How much charge puts PH¹⁵⁺'s 2pπ level at −28.125?

An electron in ℝ³ has H = −½Δ − λ(15/r_A + 1/r_B) in atomic units, with A and B fixed 0.4 apart. 2pπ is the lowest level with axial angular momentum 1. We enclose the coupling λ at which its energy is −28.125.

Bounds are rounded outwards (lower ones down, upper ones up), and the denominator ⟨P·WP⟩ is rounded down. Gaps come from the printed bounds.

Put ξ = (r_A+r_B)/0.4, η = (r_B−r_A)/0.4 and ψ = (x+iy)e^(−1.5ξ)P(ξ,η), with AB along z. Times 2r_Ar_B, the equation becomes LP = λWP, with W = 6.4ξ + 5.6η ≥ 0.8 and
LP = −(ξ²−1)(P_ξξ − 3P_ξ) − 4ξ(P_ξ − 1.5P) − (1−η²)(P_ηη − 2.25P) + 4ηP_η.
L is symmetric for the weight [(ξ²−1)(1−η²)]e^(−3ξ), under which ξ and η are independent, with ⟨ξ⟩ = 7/4, ⟨ξ²⟩ = 10/3, ⟨η²⟩ = 1/5, ⟨η⁴⟩ = 3/35, ⟨η⁶⟩ = 1/21, ⟨η⁸⟩ = 1/33 and ⟨η¹⁰⟩ = 3/143.

λ is the lowest eigenvalue of this problem, and Temple's bound needs a floor ρ under the second. The values of 1/λ are the eigenvalues of the attraction relative to −½Δ + 28.125. For one charge Z they are (2/15)Z times 1/2 (once), 1/3, 1/4, …, from hydrogen's levels at m = 1. By Weyl's inequality, the sum's second is at most A's second plus B's first. So 1/λ₂ ≤ (2)(1/3) + (2/15)(1/2), and ρ = 15/11 will do. Adding the two top ones already gives λ ≥ 15/16.

L acts as
L(1) = 2.25 + 6ξ − 2.25η²,
L(η) = 6.25η + 6ξη − 2.25η³,
L(η²) = −2 + 12.25η² + 6ξη² − 2.25η⁴,
L(η³) = −6η + 20.25η³ + 6ξη³ − 2.25η⁵,
so P = 3 + 4η + 3η² + η³ has LP = 0.75 + 18ξ + 19η + 24ξη + 30η² + 18ξη² + 11.25η³ + 6ξη³ − 6.75η⁴ − 2.25η⁵ and WP = 19.2ξ + 16.8η + 25.6ξη + 22.4η² + 19.2ξη² + 16.8η³ + 6.4ξη³ + 5.6η⁴.
Then ⟨P·LP⟩/⟨P·WP⟩ ≈ 228.139/236.693, the mean, is between 0.9638 and 0.9639, so λ ≤ 0.9639. The residual f = LP − 0.96WP is
0.75 − 0.432ξ + 2.872η − 0.576ξη + 8.496η² − 0.432ξη² − 4.878η³ − 0.144ξη³ − 12.126η⁴ − 2.25η⁵.
Averaged over η, f² is about 2.920 − 1.519ξ + 0.3588ξ², and its exact coefficients give ⟨f²⟩ ≤ 1.46. The variance is at most ⟨f²/W⟩/⟨P·WP⟩, and W ≥ 0.8 puts that under 1.46/(0.8×236.693) ≤ 0.00772. Temple's bound, mean − variance/(ρ − mean), is λ ≥ 0.9638 − 0.00772/(15/11 − 0.9639) ≥ 0.944.

Goerisch's device recovers what W ≥ 0.8 wastes: for any polynomial w, ⟨f²/W⟩ ≤ 2⟨fw⟩ − ⟨Ww²⟩ + ⟨(f−Ww)²⟩/0.8. From 1.83 at w = 0, the best w of degrees (0,1) in ξ and η gives 1.48 (λ ≥ 0.9481), (1,2) gives 1.26 (λ ≥ 0.9504), (1,4) gives 0.196 (λ ≥ 0.9617), (2,6) gives 0.158 (λ ≥ 0.9621) and (4,8) gives 0.148 (λ ≥ 0.9622).

At w = 0, dropping any term but the 3 from 3 + 4η + 3η² + η³ leaves only λ ≤ 1.08 without 4η, only λ ≤ 0.990 without 3η² and [0.819, 0.968] without η³.

Lehmann's method maximizes Temple's bound over all P of given degrees in ξ and η, still with ρ = 15/11. The small w has the same degrees as P, and the large w, which the gap refers to, one more in ξ and two more in η. Each row raises whichever degree turns out to help more.
degrees | λ ≥ (small w) | λ ≥ (large w) | λ ≤ | gap/λ | time
(0,0) | none | 0.714 | 1.099 | 40% | 1 ms
(0,1) | 0.711 | 0.939 | 0.985 | 4.8% | 2 ms
(0,2) | 0.9304 | 0.9588 | 0.9652 | 0.66% | 3 ms
(0,3) | 0.95832 | 0.96254 | 0.96339 | 0.088% | 5 ms
(0,4) | 0.96155 | 0.96303 | 0.96330 | 0.028% | 6 ms
(1,4) | 0.963020 | 0.963184 | 0.963233 | 0.0051% | 20 ms
(1,5) | 0.963109 | 0.963206 | 0.963230 | 0.0025% | 30 ms
(2,5) | 0.9632099 | 0.9632234 | 0.9632273 | 0.00040% | 70 ms
(3,5) | 0.9632219 | 0.9632258 | 0.9632271 | 0.00013% | 0.1 s

By scaling, charges 15 and 1 at the distance 0.4λ have the energy (−28.125)/λ². By the virial theorem, distance times energy falls as they part, so PH¹⁵⁺ at 0.4 has 2pπ below (−28.125)/0.963228 ≤ −29.19.